Energy bounds for the spin-½ XXZ chain with bonds from the substitution A → AAB, B → BBA

An infinite chain has spins Sₙ of length ½ (ħ = 1). A bond of type A adds −2 (SˣₙSˣₙ₊₁ + SʸₙSʸₙ₊₁) − 4 SᶻₙSᶻₙ₊₁ to H, and one of type B adds SˣₙSˣₙ₊₁ + SʸₙSʸₙ₊₁ + 2 SᶻₙSᶻₙ₊₁. The letters are those of the infinite word that A → AAB, B → BBA generates. Bound the ground-state energy per site, e.

Bounds are rounded outwards (lower ones down, upper ones up). Gaps come from the printed bounds.

The word begins AABAABBBAAABAABBBABBABBA. The letter counts transform by [[2, 1], [1, 2]], with leading eigenvalue 3, so A and B have frequencies 1/2 and 1/2. Counting longer words in the substituted ones gives theirs likewise. Share each term equally among the windows of three spins that hold it. H is the sum of the windows' operators, so e is at least the mean of their lowest levels.

bonds | frequency | operator | lowest level
AA | 1/4 | −(Sˣ₁Sˣ₂ + Sʸ₁Sʸ₂) − 2 Sᶻ₁Sᶻ₂ − (Sˣ₂Sˣ₃ + Sʸ₂Sʸ₃) − 2 Sᶻ₂Sᶻ₃ | −1
AB | 1/4 | −(Sˣ₁Sˣ₂ + Sʸ₁Sʸ₂) − 2 Sᶻ₁Sᶻ₂ + 0.5 (Sˣ₂Sˣ₃ + Sʸ₂Sʸ₃) + Sᶻ₂Sᶻ₃ | (1 − √57)/8 ≈ −0.81873
BA | 1/4 | 0.5 (Sˣ₁Sˣ₂ + Sʸ₁Sʸ₂) + Sᶻ₁Sᶻ₂ − (Sˣ₂Sˣ₃ + Sʸ₂Sʸ₃) − 2 Sᶻ₂Sᶻ₃ | (1 − √57)/8 ≈ −0.81873
BB | 1/4 | 0.5 (Sˣ₁Sˣ₂ + Sʸ₁Sʸ₂) + Sᶻ₁Sᶻ₂ + 0.5 (Sˣ₂Sˣ₃ + Sʸ₂Sʸ₃) + Sᶻ₂Sᶻ₃ | −(1 + √3)/4 ≈ −0.68301

So e ≥ −0.8302.

From above, cut the chain into blocks in symmetrized ground states, so that cut bonds average to zero. For example, open blocks have ground energies −1.000 for A, −1.000 for B, −3.000 for AAA, −2.630 for AAB, −2.576 for ABA, −2.278 for ABB, −2.449 for BAB and −2.186 for BBB. Optimized cuts give e ≤ −0.499 for blocks of up to 2 spins, −0.650 for 4, −0.692 for 6, −0.723 for 8, −0.738 for 10, −0.746 for 12 and −0.754 for 14. With up to six, the main blocks are AABAA (17% of the spins), ABBAB (17%) and AAA (15%). After 6 substitutions A and B become blocks of 729 and 729 spins that tile the chain with the frequencies of A and B. On them, matrix-product states of bond dimension 16 have energies of at most −577.62 and −577.61, so the mean energy over the mean length gives e ≤ −0.7923.

In the optimized lower bounds below, each window may pass to the next any operator on their common spins, which can beat the shares printed above. A gap is the distance to −0.7923, as a fraction of |e| ≈ 0.7923.

spins | words | equal shares | gap | optimized | gap | time
3 | 4 | −0.8302 | 4.8% | −0.8302 | 4.8% | 0.09 s
4 | 8 | −0.829 | 4.6% | −0.807 | 1.9% | 0.4 s
5 | 12 | −0.814 | 2.7% | −0.7973 | 0.63% | 1 s
6 | 16 | −0.811 | 2.4% | −0.7938 | 0.19% | 3 s

Hence −0.7938 ≤ e ≤ −0.7923. The lower bound comes from the optimized windows of six spins in this table, by a separate certificate that is not printed.